Γ₈⊗(e + t₂) Jahn–Teller model: fourth level of a sector

An electronic quartet is coupled to five degenerate vibrations aᵢ through Hermitian 4×4 matrices with ΓᵢΓₖ + ΓₖΓᵢ = 2δᵢₖ. Their number of quanta, N = Σaᵢ†aᵢ, has no cut-off, and in units of one quantum
H = N + ΣᵢΓᵢ(aᵢ + aᵢ†).
Enclose the fourth-lowest eigenvalue E among the states that H connects to a state with no quanta.

Bounds are rounded outwards (lower ones down, upper ones up). Gaps come from the printed numbers.

With A = ΣΓᵢaᵢ, anticommutation gives AA† + A†A = 2N + 5. So repeated A† generates a chain from N = 0, along which A†A takes the values 0, 5, 2, 7, 4, …. In this chain d(n) = ⟨n|H|n⟩ and β(n) = ⟨n−1|H|n⟩², counting sites from 0.
d(2j) = 2j, β(2j) = 2j.
d(2j+1) = 2j + 1, β(2j+1) = 2j+5.
Thus d = 0, 1, 2, 3, 4, 5, 6, 7, … and β = 0, 5, 2, 7, 4, 9, 6, 11, ….

For any weight q > 0, a link can lower the energy by at most qψ(n)² + (β/q)ψ(n−1)², by a completed square. So H ≥ diag R, with R(n) = d(n) − q(n) − β(n+1)/q(n+1) and q(0) = 0. For the tail, q(2j) = 0.4(2j) and q(2j+1) = 0.32(2j+5) give
R(2j) = 2j − 0.4(2j) − 3.125 = 1.2j − 3.125,
R(2j+1) = 2j + 1 − 0.32(2j+5) − 2.5 = 1.36j − 3.1.
Beyond site 14, R(n) ≥ R(15) = 6.42 ≥ x = 2.181, so there the pivots of H − x, eliminated inwards by p(n) = d(n) − x − β(n+1)/p(n+1), are at least q(n). From q(15) = 6.08, rounding down:
p(14): 11.819 − 19/6.08 → 8.694
p(13): 10.819 − 14/8.694 → 9.208
p(12): 9.819 − 17/9.208 → 7.972
p(11): 8.819 − 12/7.972 → 7.313
p(10): 7.819 − 15/7.313 → 5.767
p(9): 6.819 − 10/5.767 → 5.084
p(8): 5.819 − 13/5.084 → 3.261
p(7): 4.819 − 8/3.261 → 2.365
p(6): 3.819 − 11/2.365 → −0.833
p(5): 2.819 + 6/0.833 → 10.021
p(4): 1.819 − 9/10.021 → 0.92
p(3): 0.819 − 4/0.92 → −3.529
p(2): −0.181 + 7/3.529 → 1.802
p(1): −1.181 − 2/1.802 → −2.291
p(0): −2.181 + 5/2.291 → 0.001
With three negative pivots, Sylvester's law of inertia allows at most three levels below x, so E ≥ 2.181.

Cutting the chain after site 14 can only raise each level (Ritz). At x = 2.183, rounding up:
p(14): 11.817 → 11.817
p(13): 10.817 − 14/11.817 → 9.633
p(12): 9.817 − 17/9.633 → 8.053
p(11): 8.817 − 12/8.053 → 7.327
p(10): 7.817 − 15/7.327 → 5.77
p(9): 6.817 − 10/5.77 → 5.084
p(8): 5.817 − 13/5.084 → 3.26
p(7): 4.817 − 8/3.26 → 2.364
p(6): 3.817 − 11/2.364 → −0.836
p(5): 2.817 + 6/0.836 → 9.995
p(4): 1.817 − 9/9.995 → 0.917
p(3): 0.817 − 4/0.917 → −3.545
p(2): −0.183 + 7/3.545 → 1.792
p(1): −1.183 − 2/1.792 → −2.299
p(0): −2.183 + 5/2.299 → −0.008
Four are negative, so E < 2.183.

Likewise, with more digits and enough sites to converge, for levels 1 to 5:
level | uncoupled | lower | upper
1 | 0 | −2.1377 | −2.1376
2 | 1 | −0.7196 | −0.7195
3 | 2 | 0.7456 | 0.7457
4 | 3 | 2.1818 | 2.1819
5 | 4 | 2.9529 | 2.9530
Levels 4 and 5 stay at least 0.771 apart.

Levels 3 to 5 have the mean spacing D ≈ 1.10. Each row is a separate certificate, whose pivots keep more digits than the worked ones.
last site kept | lower (pivots) | upper (chain cut there) | gap/D | time
3 | −0.73 (tail) | 5.44 | 5.6 | 3 ms
5 | 0.47 (tail) | 2.98 | 2.3 | 3 ms
8 | 2.06 | 2.44 | 0.35 | 3 ms
11 | 2.173 | 2.190 | 0.015 | 3 ms
14 | 2.18182 | 2.18193 | 1.0e-4 | 3 ms
18 | 2.181879198 | 2.181879214 | 1.5e-8 | 3 ms
(tail): set by the least R further out.

The uncertified eigenvector's largest weights are 21% on site 7, 16% on site 8 and 14% on site 4, with ⟨N⟩ ≈ 5.36.